Li₃H⁹⁺ as a zigzag: a lower bound from the local energy of a combination of Slater functions

An electron moves around these fixed nuclei, with positions (x, y, z) in bohr:
  1: charge 1 at (0.659, 0.227, 0)
  2: charge 3 at (0.359, −0.045, 0)
  3: charge 3 at (−0.041, 0.155, 0)
  4: charge 3 at (−0.341, −0.117, 0)
E is the ground-state energy. In atomic units, without the constant repulsion between the nuclei, H = −∇²/2 + V, where V is the sum over the nuclei of −(charge)/(distance from the nucleus). Write Δ for ∇².
A variational calculation with many Gaussians gives E ≈ −19.841 (computed). The task is to prove a lower bound without a basis set.

Terms that are alike share a coefficient, and are written as sums:
  Σ is over all the nuclei
  Σ_A is over nucleus 1
  Σ_C is over nucleus 3
  Σ_K is over the pair (1, 2), 0.40 apart
  Σ_L is over the pair (3, 4), 0.40 apart
  Σ_M is over the pair (2, 3), 0.45 apart
Inside a sum, a is the electron's distance from the first nucleus and b from the second. So |∇a| = 1 and Δa = 2/a, and c = ∇a·∇b is the cosine of the angle between the directions to the two nuclei. Also r² = x² + y² + z².

For a positive function P, which may have cusps but no kink across a surface, the local energy of φ = P is
  W = Hφ/φ = V − ΔP/(2P).
For any state ψ, integration by parts gives ⟨ψ|H − W|ψ⟩ = ∫|∇ψ − ψ∇φ/φ|²/2 ≥ 0, so E ≥ inf W (Barta's inequality). If P is a linear combination of fixed functions, W ≥ a given bound is one linear constraint on the coefficients for each point, so the best bound comes from linear programs, and needs no integrals. Only a few constraints are active. Adding a multiple of f to P changes W at the rate ((V − W)f − Δf/2)/P. The sum of these rates, weighted by the active constraints' Lagrange multipliers, is the rate at which the best bound starts to change, so it gives the coefficient's sign. The exception is an f that outgrows P far away, as a negative coefficient would then make P negative. Limits are for ε → 0⁺. Where W diverges, the constraint is that its leading coefficient is not negative, and the rates are those of that coefficient. The rates use the printed coefficients. Multipliers and optimized values are only computed. The multipliers add up to 1, apart from those where W diverges, and negligible ones are left out. “Proved” means that P > 0 and W ≥ the bound were verified for all configurations by interval arithmetic on boxes, with 1/r as a coordinate far away, and with each pole bounded through its coefficient. Proved bounds are rounded down, and the gaps and their percentages come from the bounds and E as printed.

Far away, W tends to −k²/2 if P falls off as exp(−kr), so the bound can only approach E if k ≤ √(−2E) ≈ 6.30. Start with equal orbitals on all the nuclei, P = Σ(exp(−6a)). At a nucleus, W has a pole with coefficient 6/P minus the charge. For one nucleus of each kind:
  nucleus 1: P ≈ 1.104, coefficient 4.435
  nucleus 2: P ≈ 1.171, coefficient 2.124
  nucleus 3: P ≈ 1.171, coefficient 2.124
  nucleus 4: P ≈ 1.104, coefficient 2.435
No pole is negative, and E ≥ −28.5 is proved, which leaves a gap of 8.7 to the computed E. W is lowest at (0.04, −0.1, 0), 0.27 from nucleus 3, which is constraint (1).

Each new term comes from a scan of simple ones, with exponents and constants sized from the variational calculation. Every candidate in turn is added, with all the coefficients roughly optimized, and is set aside if that fails or makes them very large. One of the rest is picked by how close its bound comes to the computed E, with a penalty for a long formula. The other candidates shown are sampled afterwards, favouring those that gain, but leaving out any that beat it or nearly tie. Pairs of the candidates shown are tried too, though some may be skipped. A pair is kept only if it looks clearly better than those tried that include the term picked and have no tiny coefficient. These tries are reported only when they are adopted.

Round 1. About 130 candidates are tried for a term βf, including these:
  f = Σ_M(ab exp(−3a − 3b)), Δf = Σ_M((2a/b + 2b/a − 6a(2 + c) − 6b(2 + c) + 2c + 18ab(1 + c)) exp(−3a − 3b)). It outgrows P far away, so β ≥ 0.
  f = Σ_L(ab exp(−5a − 5b)), Δf = Σ_L((2a/b + 2b/a − 10a(2 + c) − 10b(2 + c) + 2c + 50ab(1 + c)) exp(−5a − 5b)).
  f = Σ_M(exp(−6b)/(1 + a)), Δf = Σ_M((−12/(b(1 + a)) + 36/(1 + a) − 2/(a(1 + a)²) + 12c/(1 + a)² + 2/(1 + a)³) exp(−6b)).
  f = Σ_M(ab exp(−5a − 5b)), Δf = Σ_M((2a/b + 2b/a − 10a(2 + c) − 10b(2 + c) + 2c + 50ab(1 + c)) exp(−5a − 5b)).
With all the coefficients optimized again:
  f | rate at (1) | best β | bound
  Σ_M(ab exp(−3a − 3b)) | 0.23 | 7.4 | −27.9
  Σ_L(ab exp(−5a − 5b)) | 0.14 | 43 | −26.6
  Σ_M(exp(−6b)/(1 + a)) | 1.8 | 2.4 | −27.4
  Σ_M(ab exp(−5a − 5b)) | 0.18 | 42 | −25.5
Keep Σ_M(ab exp(−5a − 5b)), so that P = Σ(exp(−6a)) + β Σ_M(ab exp(−5a − 5b)).
With β = 40, E ≥ −25.6 is proved, which leaves a gap of 5.8.

Round 2. About 120 candidates are tried for a term γf, including these:
  f = Σ_M((a − b)² exp(−3a − 3b)), Δf = Σ_M((4(a − b)/a − 6(a − b)²/a − 4(a − b)/b − 6(a − b)²/b + 4(1 − c) + 18(1 + c)(a − b)²) exp(−3a − 3b)).
  f = Σ_L((b − a) exp(−6b)), Δf = Σ_L((−2/a + 2/b − 24 + 12a/b − 36a + 36b + 12c) exp(−6b)).
  f = Σ_L(exp(−4.8a − 1.2b)), Δf = Σ_L((−9.6/a − 2.4/b + 1.44(17 + 8c)) exp(−4.8a − 1.2b)).
  f = z² exp(−6√(0.1 + r²))/(0.1 + r²), Δf = (2/(0.1 + r²) − 42z²/((0.1 + r²)√(0.1 + r²)) − 14z²/(0.1 + r²)² + 36r²z²/(0.1 + r²)² + 30r²z²/((0.1 + r²)²√(0.1 + r²)) + 8r²z²/(0.1 + r²)³) exp(−6√(0.1 + r²)).
  f = Σ_M(ab exp(−10a − 10b)), Δf = Σ_M((2a/b + 2b/a − 20a(2 + c) − 20b(2 + c) + 2c + 200ab(1 + c)) exp(−10a − 10b)).
  f = Σ_C(a² exp(−10a)), Δf = Σ_C((6 − 60a + 100a²) exp(−10a)).
With all the coefficients optimized again:
  f | best γ | bound
  Σ_M((a − b)² exp(−3a − 3b)) | 1.2 | −25.4
  Σ_L((b − a) exp(−6b)) | 1.2 | −24.2
  Σ_L(exp(−4.8a − 1.2b)) | 0.55 | −24.4
  z² exp(−6√(0.1 + r²))/(0.1 + r²) | −0.44 | −24.9
  Σ_M(ab exp(−10a − 10b)) | no gain (meaning under about 1% of what is left to gain)
  Σ_C(a² exp(−10a)) | 12 | −24.8
Keep Σ_L((b − a) exp(−6b)), so that P = Σ(exp(−6a)) + β Σ_M(ab exp(−5a − 5b)) + γ Σ_L((b − a) exp(−6b)).
With γ = 1 and β = 30, E ≥ −24.3 is proved, which leaves a gap of 4.5.
At the optimum, the active constraints are:
  (1) (0.075, 0.067, 0), 0.15 from nucleus 3: multiplier 1
  (2) (ε − 0.341, −0.117, 0), on nucleus 4: the coefficient of 1/ε in W, multiplier 0.042

Round 3. So far k = 6. Try other values in P = Σ(exp(−ka)) + β Σ_M(ab exp(−5a − 5b)) + γ Σ_L((b − a) exp(−kb)), optimizing the coefficients for each:
  k = 4.5: −26.20
  k = 5: −25.27
  k = 5.4: −24.73
  k = 5.9: −24.25
  k = 6: −24.18
  k = 6.2: −24.33
So k stays at 6.

Round 4. About 120 candidates are tried for a term δf, including these:
  f = Σ_M((a − b)² exp(−3a − 3b)).
  f = Σ_A(exp(−6a)), Δf = Σ_A((36 − 12/a) exp(−6a)).
  f = Σ_L(a² exp(−6b)), Δf = Σ_L((6 − 12a²/b + 36a² − 24ac) exp(−6b)). It outgrows P far away, so δ ≥ 0.
  f = Σ_K((a² − b²) exp(−10a)), Δf = Σ_K((−60a + 20b²/a + 100a² − 100b² + 40bc) exp(−10a)).
  f = Σ_A(a exp(−10a)), Δf = Σ_A((2/a − 40 + 100a) exp(−10a)).
With all the coefficients optimized again:
  f | rates at (1), (2) | weighted sum | best δ | bound
  Σ_M((a − b)² exp(−3a − 3b)) | −0.74, −0.015 | −0.74 | −6.3 | −22.8
  Σ_A(exp(−6a)) | −0.72, −0.0084 | −0.72 | −0.96 | −23.5
  Σ_L(a² exp(−6b)) | −0.20, 0.56 | −0.18 | no gain
  Σ_K((a² − b²) exp(−10a)) | −0.017, −0.000076 | −0.017 | −4.1 | −24.1
  Σ_A(a exp(−10a)) | −0.058, −0.00013 | −0.058 | −6.1 | −23.8
Keep Σ_M((a − b)² exp(−3a − 3b)), so that P = Σ(exp(−6a)) + β Σ_M(ab exp(−5a − 5b)) + γ Σ_L((b − a) exp(−6b)) + δ Σ_M((a − b)² exp(−3a − 3b)).
With δ = −6, γ = 1.2 and β = 10, E ≥ −22.9 is proved, which leaves a gap of 3.1.

So far, P = Σ(exp(−6a)) + 10 Σ_M(ab exp(−5a − 5b)) + 1.2 Σ_L((b − a) exp(−6b)) − 6 Σ_M((a − b)² exp(−3a − 3b))
gives E ≥ −22.9. The gap is 15% of the binding energy, −E.

The search went further. Those steps are left out, as each gained little or was not proved, but they did lead to a better bound. The best one proved is E ≥ −22.7, which leaves a gap of 2.9, and comes from
  P = Σ(exp(−6a)) + 10 Σ_M(ab exp(−5a − 5b)) + 1.2 Σ_L((b − a) exp(−6b)) − 6.7 Σ_M((a − b)² exp(−3a − 3b)) − 0.9 Σ_A(exp(−6a)).